Ground-state bootstrap of a Kerr oscillator with one- and two-photon driving

A bosonic mode a has, with no cut-off on the number of quanta,
  H = 0.25a†³a³ − 0.5a†²a² − a†a − 0.25(a† + a) + 0.25(a†² + a²).
Bound its lowest eigenvalue E₀ on both sides.

Bounds, including derived ones, are rounded outwards (lower ones down, upper ones up). Widths and growth factors come from the printed numbers.

Means are taken in a ground state, averaged over complex conjugation, so they are real. The equation of motion is
  [a, H] = 0.75a†²a³ − a†a² + 0.5a† − a − 0.25
For y(m, n) = ⟨a†ᵐaⁿ⟩, stationarity is the recursion
  0.75(m − n) y(m + 2, n + 2) + 0.25(m − n)(3m + 3n − 7) y(m + 1, n + 1) − 0.5n y(m + 1, n − 1) + 0.25(m − n)(m² + mn + n² − 5m − 5n) y(m, n) + 0.5m y(m − 1, n + 1) + 0.25n y(m, n − 1) − 0.25m y(m − 1, n) − 0.25n(n − 1) y(m, n − 2) + 0.25m(m − 1) y(m − 2, n) = 0
Some of its first cases, as ⟨[O, H]⟩ = 0, are
  O = a: 0.75⟨a†²a³⟩ − ⟨a†a²⟩ − 0.5⟨a⟩ − 0.25 = 0
  O = a²: 1.5⟨a†²a⁴⟩ − 0.5⟨a†a³⟩ − 3⟨a²⟩ + ⟨a†a⟩ − 0.5⟨a⟩ + 0.5 = 0
  O = a†a²: 0.75⟨a†³a⁴⟩ + 0.5⟨a†²a³⟩ − 0.5⟨a³⟩ − ⟨a†a²⟩ + 0.25⟨a²⟩ − 0.5⟨a†a⟩ + 0.5⟨a⟩ = 0
  O = a³: 2.25⟨a†²a⁵⟩ + 1.5⟨a†a⁴⟩ − 4.5⟨a³⟩ + 1.5⟨a†a²⟩ − 0.75⟨a²⟩ + 1.5⟨a⟩ = 0
No operator lowers the ground energy, so ⟨O†[H, O]⟩ ≥ 0:
  O = a: −0.75⟨a†³a³⟩ + ⟨a†²a²⟩ − 0.5⟨a²⟩ + ⟨a†a⟩ + 0.25⟨a⟩ ≥ 0
  O = a†: 0.75⟨a†³a³⟩ + 1.25⟨a†²a²⟩ + 0.5⟨a²⟩ − 3⟨a†a⟩ − 0.25⟨a⟩ − 1 ≥ 0
  O = a†a: −⟨a²⟩ + 0.25⟨a⟩ ≥ 0
  O = a²: −1.5⟨a†⁴a⁴⟩ + 0.5⟨a†³a³⟩ − ⟨a†a³⟩ + 3⟨a†²a²⟩ + 0.5⟨a†a²⟩ − 0.5⟨a²⟩ ≥ 0
  O = a†²: 1.5⟨a†⁴a⁴⟩ + 11.5⟨a†³a³⟩ + ⟨a†a³⟩ + 12⟨a†²a²⟩ − 0.5⟨a†a²⟩ + 2.5⟨a²⟩ − 15⟨a†a⟩ − ⟨a⟩ − 6 ≥ 0

For a short certificate, H equals −5.26 + v†Gv, where the positive pivots of G's Gaussian elimination show that it is a sum of squares:
  v = (a†a², a², a†a, a, a†, 1), G = [0.25, 0.0092, −0.0092, −0.566, 0.0971, −0.06; 0.0092, 0.027, −0.0971, −0.0444, 0, 0.369; −0.0092, −0.0971, 0.355, 0.1051, 0.0085, −1.35; −0.566, −0.0444, 0.1051, 1.3051, −0.2161, −0.188; 0.0971, 0, 0.0085, −0.2161, 0.0399, −0.0705; −0.06, 0.369, −1.35, −0.188, −0.0705, 5.2201], pivots ≈ 0.25, 0.027, 0.0035, 0.0024, 0.0015, 0.027
So E₀ ≥ −5.26.

By themselves, squares O†O with O above degree 3 add nothing, since their leading terms can't cancel. They count in the rows that impose both ⟨O†O⟩ ≥ 0 and ⟨O†[H, O]⟩ ≥ 0. The table has the least and greatest ⟨H⟩ that the constraints allow, for all O up to a degree, from exactly checked semidefinite duals. The width between them is relative to 1.90, the best upper bound's gain over the best coherent state, whose energy is about −3.122.

constraints | free moments | lower | upper | width | seconds
squares only | 15 | −5.13 | none | — | 0.01
both, degree 3 | 17 | −5.116 | −3.80 | 0.69 | 0.03
both, degree 4 | 22 | −5.101 | −4.35 | 0.40 | 0.06
both, degree 5 | 27 | −5.02532872 | −5.02532866 | 3.2×10⁻⁸ | 0.1

A trial state with 70 oscillator states gives E₀ ≤ −5.02532871. With constraints left out at degree 4, each bound's distance from the opposite end of the best interval, [−5.02532872, −5.02532871], grows by the factor in brackets:

restriction | lower | upper
O above degree 3 only annihilates | −5.108 (×1.1) | −3.82 (×1.8)
O above degree 3 has at most one creation operator | −5.108 (×1.1) | −3.83 (×1.8)
⟨O†[H, O]⟩ ≥ 0 only to degree 3, stationarity kept | −5.104 (×1.0) | −3.85 (×1.7)
⟨O†O⟩ only to degree 3 | −5.104 (×1.0) | −4.29 (×1.1)

With ⟨H⟩ at most the trial state's energy, the constraints bound other means, beside uncertified values.

mean of | certified at degree 4 | an optimum with squares only
a†a | [3.14, 3.45] | 3.33
a†²a² | [7.1, 8.9] | 8.03
a† + a | [0.56, 1.30] | 0.95
a†² + a² | [−3.1, −1.9] | −2.32

The best coherent state, rounded to a = 0.3 − 1.5i, gives E₀ ≤ −3.104. On the Fock states |1⟩, |3⟩, |4⟩, |5⟩, |6⟩,
  H = [−1, 0.25√6, 0, 0, 0; 0.25√6, −4.5, −0.5, 0.5√5, 0; 0, −0.5, −4, −0.25√5, 0.25√30; 0, 0.5√5, −0.25√5, 0, −0.25√6; 0, 0, 0.25√30, −0.25√6, 9],
and the vector (−0.15, 1, 0.46, −0.18, −0.05) gives E₀ ≤ −5.0228. The ratio ⟨a†²a²⟩/⟨a†a⟩² is in [0.59, 0.91], so the number distribution is narrower than Poisson's.